Anticommuting sets for nine Pauli strings on three qubits

Each site has a spin ½ with Pauli matrices X, Y, Z, and a string is a product of these. Enclose the lowest eigenvalue E₀ of
  (a) H = −3X₃ + 3Y₁X₂ − 3X₁Z₂ − 2X₁X₃ − 3X₁Z₃ + 3Y₂Z₃ − Y₂Y₃ − X₁Y₂Z₃ − Z₁Y₂Y₃
  (b) H = X₃ + Y₁X₂ + X₁Z₂ − X₁X₃ − 2X₁Z₃ − 2Y₂Z₃ + 2Y₂Y₃ + X₁Y₂Z₃ + 2Z₁Y₂Y₃
  (c) H = X₃ + Y₁X₂ − X₁Z₂ + X₁X₃ − X₁Z₃ − Y₂Z₃ − Y₂Y₃ + X₁Y₂Z₃ + Z₁Y₂Y₃

Bounds are rounded outwards (lower ones down, upper ones up). Percentages come from the rounded numbers as printed.

(a) Giving each term its own lowest eigenvalue, E₀ ≥ −20. These terms anticommute:
  X₃ with X₁Z₃, Y₂Z₃, Y₂Y₃, X₁Y₂Z₃, Z₁Y₂Y₃
  Y₁X₂ with X₁X₃, X₁Z₃, Y₂Z₃, Y₂Y₃
  X₁Z₂ with Y₂Z₃, Y₂Y₃, X₁Y₂Z₃
  X₁X₃ with X₁Z₃, Y₂Z₃, Y₂Y₃, X₁Y₂Z₃
  X₁Z₃ with Y₂Y₃
  Y₂Z₃ with Y₂Y₃, Z₁Y₂Y₃
  Y₂Y₃ with X₁Y₂Z₃
A sum Σ aP of mutually anticommuting strings squares to Σ a², so it is at least −√(Σ a²). Splitting the terms into such groups,
  3Y₁X₂ − 2X₁X₃ − 3X₁Z₃ − Y₂Y₃ ≥ −√(9 + 4 + 9 + 1) = −√23
  −3X₁Z₂ − X₁Y₂Z₃ ≥ −√(9 + 1) = −√10
  −3X₃ + 3Y₂Z₃ − Z₁Y₂Y₃ ≥ −√(9 + 9 + 1) = −√19
and E₀ ≥ −√10 − √19 − √23 ≥ −12.3171.

Putting a = ⟨P⟩ gives Σ⟨P⟩² ≤ 1 on any such set. These inequalities can be added with weights, even where the sets overlap. The weighted sets
  5 × {Y₁X₂, X₁X₃, X₁Z₃, Y₂Y₃}
  2 × {X₁Z₂, Y₂Z₃, Y₂Y₃}
  2 × {X₁Z₂, Y₂Y₃, X₁Y₂Z₃}
  4 × {X₃, Y₂Z₃, Z₁Y₂Y₃}
add up to 4⟨X₃⟩² + 5⟨Y₁X₂⟩² + 4⟨X₁Z₂⟩² + 5⟨X₁X₃⟩² + 5⟨X₁Z₃⟩² + 6⟨Y₂Z₃⟩² + 9⟨Y₂Y₃⟩² + 2⟨X₁Y₂Z₃⟩² + 4⟨Z₁Y₂Y₃⟩² ≤ 13. By Cauchy–Schwarz, with each squared coupling divided by its coefficient in that sum,
  ⟨H⟩² ≤ 13·(9/4 + 9/5 + 9/4 + 4/5 + 9/5 + 9/6 + 1/9 + 1/2 + 1/4) = 26351/180,
so E₀ ≥ −12.0994.

For an upper bound, take the state (unnormalized, with Z = 1 on ↑):
  7|↑↑↑⟩ + (6 + 2i)|↑↑↓⟩ + (1 + i)|↑↓↑⟩ + (−3 + 4i)|↑↓↓⟩ + 7|↓↑↑⟩ + 3|↓↑↓⟩ − 4i|↓↓↑⟩ + (2 − 5i)|↓↓↓⟩ on sites 1, 2 and 3, with ⟨X₃⟩ = 56/73, ⟨X₁Z₂⟩ = 194/219, ⟨X₁X₃⟩ = 88/219, ⟨X₁Z₃⟩ = 106/219, ⟨Y₁X₂⟩ = −54/73, ⟨Y₂Y₃⟩ = 10/73, ⟨Y₂Z₃⟩ = −24/73, ⟨X₁Y₂Z₃⟩ = 2/219, ⟨Z₁Y₂Y₃⟩ = 86/219
This gives ⟨H⟩ = −3·(56/73) + 3·(−54/73) − 3·(194/219) − 2·(88/219) − 3·(106/219) + 3·(−24/73) − 10/73 − 2/219 − 86/219 = −800/73 ≤ −10.9589.

Hence −12.0994 ≤ E₀ ≤ −10.9589, a gap of 10% of the trial energy's depth below the spectrum's mean (at 0). Numerically (uncertified) E₀ ≈ −11.0169, so the lower bound has 95% of the slack. In the numerical ground state the sets have Σ⟨P⟩² ≈ 0.94, 0.93, 0.82, 0.85. Equality in the bound would need, among other things, ⟨Y₂Z₃⟩ ≈ −0.54, ⟨X₁Y₂Z₃⟩ ≈ 0.54 and ⟨X₁Z₃⟩ ≈ 0.64, where that state has −0.34, 0.07 and 0.50.

(b) Term by term, E₀ ≥ −13. Grouping the terms,
  Y₁X₂ − X₁X₃ − 2X₁Z₃ + 2Y₂Y₃ ≥ −√(1 + 1 + 4 + 4) = −√10
  X₁Z₂ + X₁Y₂Z₃ ≥ −√(1 + 1) = −√2
  X₃ − 2Y₂Z₃ + 2Z₁Y₂Y₃ ≥ −√(1 + 4 + 4) = −3
and E₀ ≥ −3 − √2 − √10 ≥ −7.5765.

The weighted sets
  2 × {Y₁X₂, X₁X₃, X₁Z₃, Y₂Y₃}
  1 × {X₁Z₂, Y₂Y₃, X₁Y₂Z₃}
  2 × {X₃, Y₂Z₃, Z₁Y₂Y₃}
add up to 2⟨X₃⟩² + 2⟨Y₁X₂⟩² + ⟨X₁Z₂⟩² + 2⟨X₁X₃⟩² + 2⟨X₁Z₃⟩² + 2⟨Y₂Z₃⟩² + 3⟨Y₂Y₃⟩² + ⟨X₁Y₂Z₃⟩² + 2⟨Z₁Y₂Y₃⟩² ≤ 5. By Cauchy–Schwarz,
  ⟨H⟩² ≤ 5·(1/2 + 1/2 + 1 + 1/2 + 4/2 + 4/2 + 4/3 + 1 + 4/2) = 325/6,
so E₀ ≥ −5√78/6 ≥ −7.3599.

For an upper bound, take the state:
  (2 + 3i)|↑↑↑⟩ − 7|↑↑↓⟩ + (4 − i)|↑↓↑⟩ + (1 + 6i)|↑↓↓⟩ − 2|↓↑↑⟩ + 6|↓↑↓⟩ + 3|↓↓↑⟩ − 3i|↓↓↓⟩ on sites 1, 2 and 3, with ⟨X₃⟩ = −28/87, ⟨X₁Z₂⟩ = −40/87, ⟨X₁X₃⟩ = 32/87, ⟨X₁Z₃⟩ = 68/87, ⟨Y₁X₂⟩ = −26/87, ⟨Y₂Y₃⟩ = −10/29, ⟨Y₂Z₃⟩ = 46/87, ⟨X₁Y₂Z₃⟩ = −64/87, ⟨Z₁Y₂Y₃⟩ = −22/29
This gives ⟨H⟩ = −28/87 − 26/87 − 40/87 − 32/87 − 2·(68/87) − 2·(46/87) + 2·(−10/29) − 64/87 + 2·(−22/29) = −610/87 ≤ −7.0114.

Hence −7.3599 ≤ E₀ ≤ −7.0114, a gap of 5.0% of the trial energy's depth below the spectrum's mean (at 0). Numerically E₀ ≈ −7.0444, so the lower bound has 91% of the slack. In the ground state the sets have Σ⟨P⟩² ≈ 0.96, 0.89, 0.94. Equality in the bound would need, among other things, ⟨Y₂Z₃⟩ ≈ 0.68, ⟨X₁Z₂⟩ ≈ −0.68 and ⟨Y₂Y₃⟩ ≈ −0.45, where that state has 0.52, −0.53 and −0.39.

(c) Term by term, E₀ ≥ −9. Grouping the terms,
  Y₁X₂ + X₁X₃ − X₁Z₃ − Y₂Y₃ ≥ −√(1 + 1 + 1 + 1) = −2
  −X₁Z₂ + X₁Y₂Z₃ ≥ −√(1 + 1) = −√2
  X₃ − Y₂Z₃ + Z₁Y₂Y₃ ≥ −√(1 + 1 + 1) = −√3
and E₀ ≥ −2 − √2 − √3 ≥ −5.1463.

The weighted sets
  5 × {Y₁X₂, X₁X₃, X₁Z₃, Y₂Y₃}
  4 × {X₁Z₂, Y₂Y₃, X₁Y₂Z₃}
  5 × {X₃, Y₂Z₃, Z₁Y₂Y₃}
add up to 5⟨X₃⟩² + 5⟨Y₁X₂⟩² + 4⟨X₁Z₂⟩² + 5⟨X₁X₃⟩² + 5⟨X₁Z₃⟩² + 5⟨Y₂Z₃⟩² + 9⟨Y₂Y₃⟩² + 4⟨X₁Y₂Z₃⟩² + 5⟨Z₁Y₂Y₃⟩² ≤ 14. By Cauchy–Schwarz,
  ⟨H⟩² ≤ 14·(1/5 + 1/5 + 1/4 + 1/5 + 1/5 + 1/5 + 1/9 + 1/4 + 1/5) = 1141/45,
so E₀ ≥ −5.0355.

For an upper bound, take the state:
  (4 − 4i)|↑↑↑⟩ + (−1 + 2i)|↑↑↓⟩ + (1 + i)|↑↓↑⟩ + (2 − 5i)|↑↓↓⟩ + (4 − 4i)|↓↑↑⟩ − 7|↓↑↓⟩ + (−4 − i)|↓↓↑⟩ + (−2 + 5i)|↓↓↓⟩ on sites 1, 2 and 3, with ⟨X₃⟩ = ⟨X₁X₃⟩ = −16/39, ⟨X₁Z₂⟩ = 146/195, ⟨X₁Z₃⟩ = 98/195, ⟨Y₁X₂⟩ = −128/195, ⟨Y₂Y₃⟩ = 58/195, ⟨Y₂Z₃⟩ = 44/195, ⟨X₁Y₂Z₃⟩ = −92/195, ⟨Z₁Y₂Y₃⟩ = −166/195
This gives ⟨H⟩ = −16/39 − 128/195 − 146/195 − 16/39 − 98/195 − 44/195 − 58/195 − 92/195 − 166/195 = −892/195 ≤ −4.5743.

Hence −5.0355 ≤ E₀ ≤ −4.5743, a gap of 10% of the trial energy's depth below the spectrum's mean (at 0). Numerically E₀ ≈ −4.5880, so the lower bound has 97% of the slack. In the ground state the sets have Σ⟨P⟩² ≈ 0.93, 0.86, 0.94. Equality in the bound would need, among other things, ⟨Y₂Z₃⟩ ≈ 0.56, ⟨X₁Y₂Z₃⟩ ≈ −0.70 and ⟨X₁X₃⟩ ≈ −0.56, where that state has 0.28, −0.51 and −0.39.